Combining N-representability conditions on a budget: 8 electrons in 6 orbitals of NS⁻ at 2.45 Å

NS⁻, with its nuclei 2.45 Å apart along z. We keep 8 electrons in 6 atom-centred combinations of ROHF/cc-pVTZ orbitals of the triplet, and freeze the other 16. They are 1 = p(N→S), 2 = p(S→N), 3 = px(S), 4 = py(S), 5 = px(N), 6 = py(N).

H = Σ h_pq E_pq + ½ Σ (pq|rs)(E_pq E_rs − δ_qr E_ps), where E_pq = a_p†a_q + b_p†b_q, and a and b annihilate up and down electrons. Our bounds are for this finite model, defined by these rounded integrals, with h_pq = h_qp, (pq|rs) = (qp|rs) = (rs|pq) and all others zero. All energies are in millihartree.
h11 = −2770, h22 = −2471, h33 = −2292, h44 = −2292, h55 = −2617, h66 = −2617, h12 = −70, h35 = −13, h46 = −13
(11|11) = 708, (11|22) = 278, (11|33) = 222, (11|44) = 222, (11|55) = 617, (11|66) = 617, (22|22) = 486, (22|33) = 411, (22|44) = 411, (22|55) = 239, (22|66) = 239, (33|33) = 447, (33|44) = 398, (33|55) = 200, (33|66) = 199, (44|44) = 447, (44|55) = 199, (44|66) = 200, (55|55) = 686, (55|66) = 617, (66|66) = 686
(12|12) = 8, (13|13) = 1, (14|14) = 1, (15|15) = 39, (16|16) = 39, (23|23) = 26, (24|24) = 26, (25|25) = 1, (26|26) = 1, (34|34) = 24, (35|35) = 1, (46|46) = 1, (56|56) = 34
(11|12) = −7, (11|35) = −1, (11|46) = −1, (22|12) = 2, (33|12) = −4, (33|35) = −2, (33|46) = −2, (44|12) = −4, (44|35) = −2, (44|46) = −2, (55|12) = −11, (55|35) = −4, (55|46) = −3, (66|12) = −11, (66|35) = −3, (66|46) = −4
(12|35) = 2, (12|46) = 2, (13|15) = 1, (13|23) = −1, (14|16) = 1, (14|24) = −1, (15|23) = 4, (15|25) = −1, (16|24) = 4, (16|26) = −1, (23|25) = 2, (24|26) = 2, (34|56) = 1

What is the best lower bound on the energy E of the lowest triplet that we can find, if the conditions that we add to P, Q and G may cost 800 in all? The variational 2-RDM (two-electron reduced density matrix) lower bound, or bootstrap, is a semidefinite program. Its unknowns are the one- and two-body moments (expectation values), and it minimizes ⟨H⟩ under conditions that the true state meets. The moments that it finds, the minimizer, need not be those of any state. They can be taken real, and averaged over spin rotations and the changes of orbitals' signs that leave H unchanged. For an open shell, averaging over rotations makes the program smaller but the bound weaker. We start with the sum rules ⟨N⟩ = 8, ⟨E_pq N⟩ = 8⟨E_pq⟩ and ⟨S²⟩ = 2, and with ⟨O†O⟩ ≥ 0 for every O that removes two electrons (the P condition), adds two (Q) or moves one (G).

For orbital 1, say, α1 = a1†a1, β1 = b1†b1, α1′ = 1 − α1, n1 = E11, m1 = 2 − n1, q1 = n1 − 1, S1 is its spin, and s1 projects on single occupation. A configuration lists the number of electrons in each orbital. The upper bound comes from a truncated configuration-interaction (CI) trial state, here CI in the configurations 112211, 202211, 022211, 111221, 112112, 021221, 022112, 201221, 202112, 222011, 220211 and 021122, at −10741.910. Its main configurations, with their weights rounded down, are 112211 70.4%, 202211 20.6%, 022211 3.3%, 111221 1.7%, 112112 1.7%, 021221 0.78%. We build several such states with the help of full CI, which is affordable here, and pick one with a small error. Full CI also guides the search, by showing how much is left to gain. Numbers are computed in floating point unless they are called proved. Proved bounds are rounded outwards. Unproved energies and gains can be off by 1 in their last digit, as we round them so that they add up. Working uses the printed numbers, an expectation value given without working uses the unrounded moments, and a 0 may be a small number rounded.

P, Q and G give −10754.852, which leaves a gap of 12.942. We show a few of the moments, rounded, in units of 10⁻³. We mostly pick ones that differ a lot from the trial state's, or that a test below depends on.
moment | meaning | trial state | minimizer
m3 | holes in px(S) | 29 | 85
m4 | holes in py(S) | 29 | 85
q2 | excess electrons in p(S→N) | −157 | −91
S1·S5 | spin correlation of p(N→S) and px(N) | 132 | 151
S1·S6 | spin correlation of p(N→S) and py(N) | 132 | 151
E53 | an electron from px(S) to px(N) | 144 | 187
E62E14 | electrons from p(S→N) to py(N) and from py(S) to p(N→S) | −38 | −4
Against the trial state, the minimizer changes the terms of H that move no electrons by −14.84. Among the others, it saves most on moving an electron from px(S) to px(N) (−2.54), then an electron from py(S) to py(N) (−2.54).

Erdahl's T1 condition is ⟨O†O + OO†⟩ ≥ 0 for any sum O of products of three annihilators. The three-body terms cancel. T2 is like T1, but for products of a creator followed by two annihilators. The negative eigenvalues of the whole T1 matrix, over spin orbitals, add up to −212 in those units, with most weight on products of the orbitals 125 (18%), 126 (18%), 112 (8%) and 255 (5%). Those of T2 add up to −1201, led by 2†12 (8%), 1†15 (5%), 1†16 (5%) and 1†12 (4%).

To find the numbered tests, we scan thousands of simple inequalities at the minimizer, and pick a few that it breaks, favouring short ones with a large estimated gain.

(1) This tests the amplitude for moving two electrons from p(S→N) and py(S) to p(N→S) and py(N) with the T2 operators u = a6†a1a2, v = b4†a1b1 and w = b6†b1a2, writing (u,v) for ⟨u†v + vu†⟩.
(u,u) = ⟨α1α2α6′ + α1′α2′α6⟩ = ⟨α6 + α1α2 − α1α6 − α2α6⟩ = 523 + 39 − 348 − 191 = 23
(v,v) = ⟨α1β1β4′ + α1′β1′β4⟩ = ⟨1 − α1 − β1 − β4′ + α1β1 + α1β4′ + β1β4′⟩ = 1000 − 585 − 585 − 43 + 214 + 15 + 16 = 32
(w,w) = ⟨β1α2β6′ + β1′α2′β6⟩ = ⟨β6 + β1α2 − β1β6 − α2β6⟩ = 523 + 372 − 348 − 305 = 242
(u,v) = ⟨a6†b1†b4a2⟩ = 7
(u,w) = ⟨a1†b6†b1a6⟩ = −101
(v,w) = ⟨a1†b6†b4a2⟩ = 16
For O = 2u − v + w, (O,O) = 4(23) + 32 + 242 − 4(7) + 4(−101) − 2(16) = −98, which is impossible. The trial state gives 55.

(2) X = q1 + q2, the electrons in p(N→S) and p(S→N) less 2, takes integer values, so X² ≥ X.
⟨X⟩ = ⟨q1 + q2⟩ = 169 + (−91) = 78
⟨X²⟩ = ⟨2 − s1 − s2 + 2 q1q2⟩ = 2000 − 742 − 706 + 2(−255) = 42
⟨½X(X − 1)⟩ = ½(42) − ½(78) = −18, which is impossible. The trial state gives 2.

(3) This tests the amplitude for moving two electrons from p(S→N) and px(S) to p(N→S) and px(N) with the T2 operators u = a5†a1a2, v = b3†a1b1 and w = b5†b1a2.
(u,u) = ⟨α1α2α5′ + α1′α2′α5⟩ = ⟨α5 + α1α2 − α1α5 − α2α5⟩ = 523 + 39 − 348 − 191 = 23
(v,v) = ⟨α1β1β3′ + α1′β1′β3⟩ = ⟨1 − α1 − β1 − β3′ + α1β1 + α1β3′ + β1β3′⟩ = 1000 − 585 − 585 − 43 + 214 + 15 + 16 = 32
(w,w) = ⟨β1α2β5′ + β1′α2′β5⟩ = ⟨β5 + β1α2 − β1β5 − α2β5⟩ = 523 + 372 − 348 − 305 = 242
(u,v) = ⟨a5†b1†b3a2⟩ = 7
(u,w) = ⟨a1†b5†b1a5⟩ = −101
(v,w) = ⟨a1†b5†b3a2⟩ = 16
For O = 2u − v + w, (O,O) = 4(23) + 32 + 242 − 4(7) + 4(−101) − 2(16) = −98, which is impossible. The trial state gives 55.

(4) This tests the spins and occupations of p(N→S), p(S→N) and py(N) with the T1 operators u = a1a2b6, v = b1a2a6 and w = a1b2a6.
(u,u) = ⟨α1α2β6 + α1′α2′β6′⟩ = ⟨1 − α1 − α2 − β6 + α1α2 + α1β6 + α2β6⟩ = 1000 − 585 − 454 − 523 + 39 + 247 + 305 = 29
(v,v) = ⟨β1α2α6 + β1′α2′α6′⟩ = ⟨1 − β1 − α2 − α6 + β1α2 + β1α6 + α2α6⟩ = 1000 − 585 − 454 − 523 + 372 + 247 + 191 = 248
(w,w) = ⟨α1β2α6 + α1′β2′α6′⟩ = ⟨1 − α1 − β2 − α6 + α1β2 + α1α6 + β2α6⟩ = 1000 − 585 − 454 − 523 + 372 + 348 + 305 = 463
(u,v) = ⟨−a1†b6†b1a6⟩ = 101
(u,w) = ⟨−a2†b6†b2a6⟩ = −114
(v,w) = ⟨−a1†b2†b1a2⟩ = −333
For O = 4u − 3v − w, (O,O) = 16(29) + 9(248) + 463 − 24(101) − 8(−114) + 6(−333) = −351, which is impossible. The trial state gives 79.

T2′ extends T2 by letting each of its two squares add its own single annihilators, on any of the same orbitals, to O. Braces limit O to some orbitals. Three sets in braces give the orbitals for each of O's three factors. Doublet or quartet limits O to that spin. We can ask that a few orbitals have a positive reduced density matrix, with only the electron numbers and spins that the other orbitals can complete. Its higher moments are new unknowns, shared with any other condition on those orbitals.
A condition's cost is its number of Lagrange multipliers: one for an equation or inequality, and r(r + 1)/2 for each spin block with r rows, which makes 2034 for P, Q and G. Its least eigenvalue is that of its matrix at the current minimizer, in the moments' units, with a row for each distinct product of operators. Its gain is the rise in the bound when we add it and solve again. A density matrix has a row for each allowed state. Higher moments are chosen to make the least eigenvalue as large as possible, even where kept conditions share them.
These are the candidates, each tried on its own. Some come from the tests. The others are of types drawn at random, with any orbitals picked from many choices for a large estimated gain, at this minimizer or at the one with another candidate added.
condition | cost | least eigenvalue | gain
(a) (2) alone | 1 | – | 0.296
(b) (1) with any coefficients | 6 | −19 | 0.911
(c) quartet T2 on {1,2,5} | 45 | −12 | 0.331
(d) T2′ on {3,5}†{1,2}{1,2} | 139 | −27 | 1.217
(e) density matrices of {1,2,5}, {1,2,6} and {2,4,6} | 231 | −3.5 | 5.047
(f) T1 on {1,2}{1,2,5}{2,3,5,6} | 328 | −21 | 1.511
(g) quartet T2 on {1,2,5,6}†{1,2}{2,4,5,6} | 406 | −26 | 2.073
(h) doublet T2 on {1,2,3,4,5,6}†{5}{3,5,6} | 465 | −14 | 0.405

Do the gains add? We try some pairs.
conditions | cost | sum of their gains | gain together
(a) and (b) | 7 | 1.207 | 1.002
(a) and (h) | 466 | 0.701 | 0.713
(b) and (f) | 334 | 2.422 | 1.601
(b) and (g) | 412 | 2.984 | 2.898
(b) and (h) | 471 | 1.316 | 1.640
(c) and (g) | 451 | 2.404 | 2.073
(d) and (e) | 370 | 6.264 | 5.140
(d) and (f) | 467 | 2.728 | 2.098
(e) and (f) | 559 | 6.558 | 5.220
(e) and (g) | 637 | 7.120 | 5.532
(f) and (g) | 734 | 3.584 | 3.744
(g) and (h) | 871 | 2.478 | 2.440
Of these pairs, (e) and (g) overlap most, by 1.588. (b) and (h) help each other most, by 0.324.

These are all the combinations that fit the budget and leave no room for another candidate.
conditions | cost | sum of their gains | gain together
(a), (b), (c), (d), (e) and (f) | 750 | 9.313 | 5.287
(a), (b), (c), (d) and (g) | 597 | 4.828 | 3.922
(a), (b), (c), (d) and (h) | 656 | 3.160 | 2.834
(a), (b), (c), (e) and (g) | 689 | 8.658 | 5.532
(a), (b), (c), (e) and (h) | 748 | 6.990 | 5.296
(a), (b), (c), (f) and (g) | 786 | 5.122 | 3.911
(a), (b), (d), (e) and (g) | 783 | 9.544 | 5.625
(a), (b), (f) and (h) | 800 | 3.123 | 2.413
We keep (a), (b), (d), (e) and (g). Adding up the separate gains would have made the same choice.

The gap is now 7.317. What is still wrong with the minimizer? The unit is now 10⁻⁴.
moment | meaning | trial state | minimizer
m3 | holes in px(S) | 289 | 914
q6 | excess electrons in py(N) | 269 | 532
S3·S5 | spin correlation of px(S) and px(N) | 0 | −254
E53 | an electron from px(S) to px(N) | 1438 | 2010
E34E65 | electrons from py(S) to px(S) and from px(N) to py(N) | −268 | −662
Against the trial state, the minimizer changes the terms of H that move no electrons by −7.06. Among the others, it saves most on moving an electron from px(S) to px(N) (−3.35), then an electron from py(S) to py(N) (−2.49).

The negative eigenvalues of T1 add up to −1175, led by 112 (9%), 126 (8%), 255 (8%) and 466 (7%). Those of T2 add up to −4964, led by 6†12 (3%), 1†55 (3%), 2†12 (3%) and 1†56 (3%).

(5) X = q5 + q6, the electrons in px(N) and py(N) less 2, takes integer values, so X² ≥ X.
⟨X⟩ = ⟨q5 + q6⟩ = 506 + 532 = 1038
⟨X²⟩ = ⟨2 − s5 − s6 + 2 q5q6⟩ = 20000 − 9465 − 9445 + 2(−94) = 902
⟨½X(X − 1)⟩ = ½(902) − ½(1038) = −68, which is impossible. The trial state gives 1.

(6) This tests the amplitude for moving two electrons from py(S) and px(N) to px(S) and py(N) with the T2 operators u = b3†a5b5, v = b4†a5b6 and w = b4†b5a6.
(u,u) = ⟨β3′α5β5 + β3α5′β5′⟩ = ⟨1 − β3′ − α5 − β5 + β3′α5 + β3′β5 + α5β5⟩ = 290
(v,v) = ⟨β4′α5β6 + β4α5′β6′⟩ = ⟨1 − β4′ − α5 − β6 + β4′α5 + β4′β6 + α5β6⟩ = 1640
(w,w) = ⟨β4′β5α6 + β4β5′α6′⟩ = ⟨1 − β4′ − β5 − α6 + β4′β5 + β4′α6 + β5α6⟩ = 1556
(u,v) = ⟨−b3†b6†b5b4⟩ = 259
(u,w) = ⟨a6†b3†b4a5⟩ = −72
(v,w) = ⟨−a5†b6†b5a6⟩ = 1478
For O = u − v + w, (O,O) = 290 + 1640 + 1556 − 2(259) + 2(−72) − 2(1478) = −132, which is impossible. The trial state gives 1.6.

Leaving out each addition in turn would lose 0.000, 0.000, 0.093, 1.703 and 0.485. So (1) with any coefficients, for one, could now be dropped. For comparison, P, Q and G would leave 10.272 with all of T1 at a cost of 2695, or 2.654 with all of T2′ at a cost of 30201.

For the member of the multiplet with Sz = S, which S₊ annihilates, instead of the average over rotations, P, Q and G alone would cost 5772 and leave an energy gap of 4.345.

For the conditions that we kept, the Lagrange multipliers write H as a constant plus terms with nonnegative expectation values (a sum-of-squares certificate, too long to print). Rounding them and the trial state, checking in exact arithmetic and rounding the result outwards proves −10749.227 ≤ E ≤ −10741.909.
Evaluating the certificate in the trial state shows where the remaining gap is, rounded so as to add up: 0.003 in P, 1.220 in Q, 4.076 in G, 0.097 in T2′ on {3,5}†{1,2}{1,2}, 1.011 in the density matrices of {1,2,5}, {1,2,6} and {2,4,6} and 0.910 in quartet T2 on {1,2,5,6}†{1,2}{2,4,5,6}. The other conditions have under 0.001 each. Full CI gives −10742.067, so 0.157 of the gap is the trial state's own error.